Rydberg blockade on a triangulated polyhedron with 15 vertices, at detuning Δ = 2

Among 15 atoms, the blockaded pairs are the path 1–2–…–15, 1–3, 1–9, 1–10, 2–4, 2–10, 3–7, 3–8, 3–9, 4–7, 4–10, 4–11, 5–7, 5–11, 6–11, 6–12, 7–12, 8–12, 8–14, 8–15, 9–13, 9–14, 10–13, 11–13, 12–15, 13–15. No such pair may be doubly excited. In units of half the Rabi frequency, H = −Σ σˣᵢ − Δk on the allowed configurations, where k counts excited atoms and Δ = 2. Bound the lowest energy E₀.

Bounds, including those on Hψ/ψ, ⟨k⟩ and the cliques' levels, are rounded outwards (lower ones down, upper ones up). Widths come from the printed bounds.

Keeping the blockade only inside the cliques {1,9,10}, {2,3,4}, {5,6,7}, {8,14,15}, {11,12,13} enlarges the space, which can only lower the energy. Each clique is then a superatom whose drive grows as √size, with lowest level −(2 + √(4 + 4×3))/2 = −3, so E₀ ≥ −5×3 = −15.

Off-diagonal elements are ≤ 0, so E₀ ≥ min Hψ/ψ for any ψ > 0 (Barta). The N(k) configurations with k excitations leave at most F(k) atoms free to be excited. Take ψ = 1ᵏ. Then Hψ/ψ (last column) is lowest for an excited set that leaves the most free:
k | N | such a set | its free atoms | F | −k − 2k − F ≥
0 | 1 | {} | {1…15} | 15 | −15
1 | 15 | {1} | {4…8,11…15} | 10 | −13
2 | 66 | {1,4} | {6,8,12,13,14,15} | 6 | −12
3 | 93 | {1,4,6} | {8,13,14,15} | 4 | −13
4 | 33 | {1,4,6,8} | {13} | 1 | −13
5 | 3 | {1,4,6,8,13} | {} | 0 | −15
So this ψ gives E₀ ≥ −15.00. From above, ψ = 3ᵏ weights the rows by N×9ᵏ ≈ 1, 135, 5346, 67,797, 216,513, 177,147. The unrounded weights give ⟨k⟩ ≥ 4.210, so E₀ ≤ −(2 + 2/3)⟨k⟩ ≤ −11.22.

Now let ψ be any function of k. Barta gives E₀ ≥ −13.11 if every ratio r(k) = ψ(k+1)/ψ(k) has F(k)r(k) ≤ 13.11 − 2k − k/r(k−1). Rounding each down:
  r(0) = 13.11/15 → 0.874
  r(1) = (13.11 − 2 − 1/0.874)/10 → 0.996
  r(2) = (13.11 − 4 − 2/0.996)/6 → 1.183
  r(3) = (13.11 − 6 − 3/1.183)/4 → 1.143
  r(4) = (13.11 − 8 − 4/1.143)/1 → 1.61
and finally 13.11 − 10 − 5/1.61 ≈ 0.0044 ≥ 0. This is a tridiagonal eigenproblem with squared off-diagonals (k+1)F(k) = 15, 20, 18, 16, 5. Rayleigh's upper bound replaces F(k) by its mean (k+1)N(k+1)/N(k), giving 15, 2²×66/15 ≈ 17.6, 3²×93/66 ≈ 12.7, 4²×33/93 ≈ 5.68, 5²×3/33 ≈ 2.27.

Barta's and Rayleigh's bounds, each optimized separately, with parameters counted after symmetry and widths relative to the 2.1283 that driving provably gains below −10:
  ψ(k), from the two tridiagonal eigenvalues (5 parameters): [−13.1079, −11.4427], 78%
  a factor per excited atom (3 parameters): [−15.0000, −11.4312], 168%
  × a function of k (7 parameters): [−13.1048, −11.5072], 75%
  × a factor per free atom (10 parameters): [−12.3749, −12.0213], 17%
  × second-neighbour pair factors (17 parameters): [−12.2497, −12.1085], 6.6%
  eigenvector (all 211 configurations): [−12.1284, −12.1283]

Eigenvectors also give E₀ ≥ −11.1177 at Δ = 1.75 and −13.186 at 2.25. By concavity in Δ, the ground state's ⟨k⟩ lies between 4(12.1283 − 11.1177) = 4.0424 and 4(13.186 − 12.1283) = 4.2308. So a measurement finds one of the 3 maximum independent sets with probability ≥ ⟨k⟩ − 4 ≥ 0.0424 (numerically 0.41).